Lowest energy at 6 flux quanta per cell in a rectangular lattice with plane group pm

A spinless charge in the infinite plane has H = (−i∇ − A)² + V, with

V = −0.05 C₁ + 0.05 C₂ − 0.05 C₃
C₁ = cos y
C₂ = cos x
C₃ = cos x sin y

The coordinates are the phases bᵢ·r of the cell's reciprocal basis, so ∇² = ∂x² + 0.5∂y², with energies in units of ħ²b₁²/2m. Reciprocal vectors G = (h, j) have integer entries, and |G|² = h² + 0.5j². Lengths are in units of 1/b₁. The field B = curl A is uniform, and B times the cell's area is 2π × 6. Bound the bottom E₀ of the spectrum.

Bounds are rounded outwards (lower ones down, upper ones up) unless marked ≈, and the factors exp(−X/2) and √(1 − exp(−X)) below are rounded up. Percentages come from the printed numbers.

The cell's area is 4π²/√0.5, so B ≈ 0.6752372, and without V the Landau levels are (2n + 1)B. Term by term V ≥ −(0.05×1 + 0.05×1 + 0.05×1) = −0.15, and subdividing the cell proves V ≥ v = −0.121. Hence E₀ ≥ B + v ≥ 0.5542. By the diamagnetic inequality, E₀ is also at least its value with no field, which plane waves put above −0.0042. To mix the two, let K = (−i∇ − A)² ≥ B and write H = 0.9K + (0.1K + V). The bracket is at least the bottom of −0.1∇² + V, which plane waves put above −0.0349. So E₀ ≥ 0.9B − 0.0349 ≥ 0.5728, better than either.

Let P project on the lowest Landau level. It turns a wave exp(iG·r) into exp(−X/2) times a unitary, with X = |G|²/2B. These are the waves of V and V²:

wave | G² | sum of coefficients' sizes ≤ | X | exp(−X/2) ≤
C₁ | 0.5 | 1 | 0.3702 | 0.832
C₂ | 1 | 1 | 0.7405 | 0.691
C₃ | 1.5 | 1 | 1.1107 | 0.574
C₄ = sin y | 0.5 | 1 | 0.370 | 0.832
C₅ = cos x cos y | 1.5 | 1 | 1.111 | 0.574
C₆ = cos 2y | 2 | 1 | 1.481 | 0.477
C₇ = cos x sin 2y | 3 | 1 | 2.22 | 0.330
C₈ = cos 2x | 4 | 1 | 2.96 | 0.228
C₉ = cos 2x sin y | 4.5 | 1 | 3.3322 | 0.189
C₁₀ = cos 2x cos 2y | 6 | 1 | 4.44 | 0.109

So ‖PVP‖ ≤ 0.05×0.832 + 0.05×0.691 + 0.05×0.574 = 0.10485. Each wave leaks out of the level with amplitude √(1 − exp(−X)), so the squared coupling to higher levels is at most (0.05×0.557 + 0.05×0.724 + 0.05×0.819)² ≤ 0.0111. It's also at most ‖PV²P‖, and
V² = 0.003125 − 0.0025 C₄ − 0.005 C₅ + 0.000625 C₆ + 0.0025 C₇ + 0.001875 C₈ − 0.0025 C₉ − 0.000625 C₁₀
makes that at most 0.003125 + 0.0025×0.832 + 0.005×0.574 + 0.000625×0.477 + 0.0025×0.33 + 0.001875×0.228 + 0.0025×0.189 + 0.000625×0.109 ≤ 0.0102. The two blocks of H are at least B − 0.10485 ≥ 0.57038 and 3B + v ≥ 1.90471. The 2×2 matrix with that diagonal and squared coupling 0.0102 gives E₀ ≥ 0.5627, which is no improvement. From above, the level's Gaussian state damps each wave by exp(−X). Centred at (1, 11/6)π, where C₁ ≈ 0.866, C₂ ≈ −1.000 and C₃ ≈ 0.500, it gives E₀ ≤ 0.6133.

The unitaries for (1, 0) and (0, 1) commute up to exp(±2πi × 1/6), so they reduce to 6×6 clock and shift matrices, times phases exp(iθ₁) and exp(iθ₂). Now let P keep N levels. At each θ, Ritz's method gives an upper bound. Any E < (2N + 1)B + v is a lower one if no eigenvalue falls below it on subtracting [PV²P − (PVP)²]/[(2N + 1)B + v − E] (Schur). The best state's energy is stationary in θ, so a grid of half-spacing δ misses it by at most ½Σ|V(G)|(|h| + |j|)²δ² ≈ 0.150δ², an allowance that the lower bounds include.

N | (2N + 1)B + v | E₀ ≥ | E₀ ≤ | width/(B − E₀) | allowance for θ | time
1 | 1.90 | 0.6102 | 0.6116 | 2.2% | 1.4×10⁻⁵ | 0.4 s
2 | 3.26 | 0.61044 | 0.61062 | 0.28% | 1.4×10⁻⁵ | 0.5 s
4 | 5.96 | 0.610467 | 0.610488 | 0.032% | 1.4×10⁻⁵ | 0.8 s
8 | 11.36 | 0.610468 | 0.610483 | 0.023% | 1.4×10⁻⁵ | 1.9 s

So 0.610468 ≤ E₀ ≤ 0.610483, and the lattice lowers the energy by between 0.064754 and 0.064770. The lowest level's upper bound alone finds 98% of the proved 0.064754. At other fields:

flux quanta | B | E₀ | B − E₀
0 | 0 | [−0.0042, −0.0041] | [0.0041, 0.0042]
3 | 0.33762 | [0.2937, 0.2938] | [0.0438, 0.0440]
6 | 0.6752372 | [0.610468, 0.610483] | [0.064754, 0.064770]
12 | 1.35047 | [1.2637, 1.2641] | [0.0863, 0.0868]